Rabi model with a Stark term and a Kerr term: fifth level of a sector

A doublet (σz = ±1, σ₊ = σ₋† = |↑⟩⟨↓|) couples to an untruncated oscillator a. In units of a's quantum,
H = a†a + σz − 0.1σz a†a + 0.05a†²a² + (a + a†)(σ₊ + σ₋).
Enclose the fifth-lowest eigenvalue E among the states that H connects to |0,↓⟩ (no quanta).

Bounds are rounded outwards (lower ones down, upper ones up). Gaps come from the printed numbers.

aσ₊ annihilates |0,↓⟩, and a†σ₊ and a†σ₋ alternately generate |0,↓⟩, |1,↑⟩, |2,↓⟩, |3,↑⟩, |4,↓⟩, …. In this chain d(n) = ⟨n|H|n⟩ and β(n) = ⟨n−1|H|n⟩², counting sites from 0.
|2j,↓⟩: d(2j) = 2j − 1 + 0.1(2j) + 0.05(2j)(2j−1) = 0.2j² + 2.1j − 1, β(2j) = 2j.
|2j+1,↑⟩: d(2j+1) = (2j+1) + 1 − 0.1(2j+1) + 0.05(2j+1)(2j) = 0.2j² + 1.9j + 1.9, β(2j+1) = 2j+1.
Thus d = −1, 1.9, 1.3, 4, 4, 6.5, 7.1, 9.4, … and β = 0, 1, 2, 3, 4, 5, 6, 7, ….

For any weight q > 0, a link can lower the energy by at most qψ(n)² + (β/q)ψ(n−1)², by a completed square. So H ≥ diag R, with R(n) = d(n) − q(n) − β(n+1)/q(n+1) and q(0) = 0. For the tail, q(2j) = 0.4(2j) and q(2j+1) = 0.4(2j+1) give
R(2j) = 0.2j² + 2.1j − 1 − 0.4(2j) − 2.5 = 0.2j² + 1.3j − 3.5,
R(2j+1) = 0.2j² + 1.9j + 1.9 − 0.4(2j+1) − 2.5 = 0.2j² + 1.1j − 1.
Beyond site 11, R(n) ≥ R(12) = 11.5 ≥ x = 4.019, so there the pivots of H − x, eliminated inwards by p(n) = d(n) − x − β(n+1)/p(n+1), are at least q(n). From q(12) = 4.8, rounding down:
p(11): 12.381 − 12/4.8 → 9.881
p(10): 10.481 − 11/9.881 → 9.367
p(9): 8.681 − 10/9.367 → 7.613
p(8): 6.581 − 9/7.613 → 5.398
p(7): 5.381 − 8/5.398 → 3.898
p(6): 3.081 − 7/3.898 → 1.285
p(5): 2.481 − 6/1.285 → −2.189
p(4): −0.019 + 5/2.189 → 2.265
p(3): −0.019 − 4/2.265 → −1.786
p(2): −2.719 + 3/1.786 → −1.04
p(1): −2.119 + 2/1.04 → −0.196
p(0): −5.019 + 1/0.196 → 0.083
With four negative pivots, Sylvester's law of inertia allows at most four levels below x, so E ≥ 4.019.

Cutting the chain after site 11 can only raise each level (Ritz). At x = 4.021, rounding up:
p(11): 12.379 → 12.379
p(10): 10.479 − 11/12.379 → 9.591
p(9): 8.679 − 10/9.591 → 7.637
p(8): 6.579 − 9/7.637 → 5.401
p(7): 5.379 − 8/5.401 → 3.898
p(6): 3.079 − 7/3.898 → 1.284
p(5): 2.479 − 6/1.284 → −2.193
p(4): −0.021 + 5/2.193 → 2.259
p(3): −0.021 − 4/2.259 → −1.791
p(2): −2.721 + 3/1.791 → −1.045
p(1): −2.121 + 2/1.045 → −0.207
p(0): −5.021 + 1/0.207 → −0.19
Five are negative, so E < 4.021.

Likewise, with more digits and enough sites to converge, for levels 1 to 6:
level | uncoupled | lower | upper
1 | −1 | −1.4242 | −1.4241
2 | 1.3 | −0.2506 | −0.2505
3 | 1.9 | 1.5160 | 1.5161
4 | 4 | 2.9093 | 2.9094
5 | 4 | 4.0198 | 4.0199
6 | 6.5 | 5.7418 | 5.7419
Levels 4 and 5 stay at least 1.11 apart.

Levels 4 to 6 have the mean spacing D ≈ 1.42. Each row is a separate certificate, whose pivots keep more digits than the worked ones.
last site kept | lower (pivots) | upper (chain cut there) | gap/D | time
4 | 2.00 (tail) | 6.36 | 3.1 | 3 ms
5 | 2.20 (tail) | 5.47 | 2.3 | 4 ms
7 | 3.82 | 4.21 | 0.27 | 4 ms
9 | 4.007 | 4.026 | 0.013 | 4 ms
12 | 4.0198469 | 4.0198568 | 7.0e-6 | 4 ms
14 | 4.019853911 | 4.019853932 | 1.5e-8 | 4 ms
(tail): set by the least R further out.

The uncertified eigenvector's largest weights are 33% on |6,↓⟩, 15% on |7,↑⟩ and 12% on |2,↓⟩, with ⟨a†a⟩ ≈ 4.85 and ⟨σz⟩ ≈ −0.155.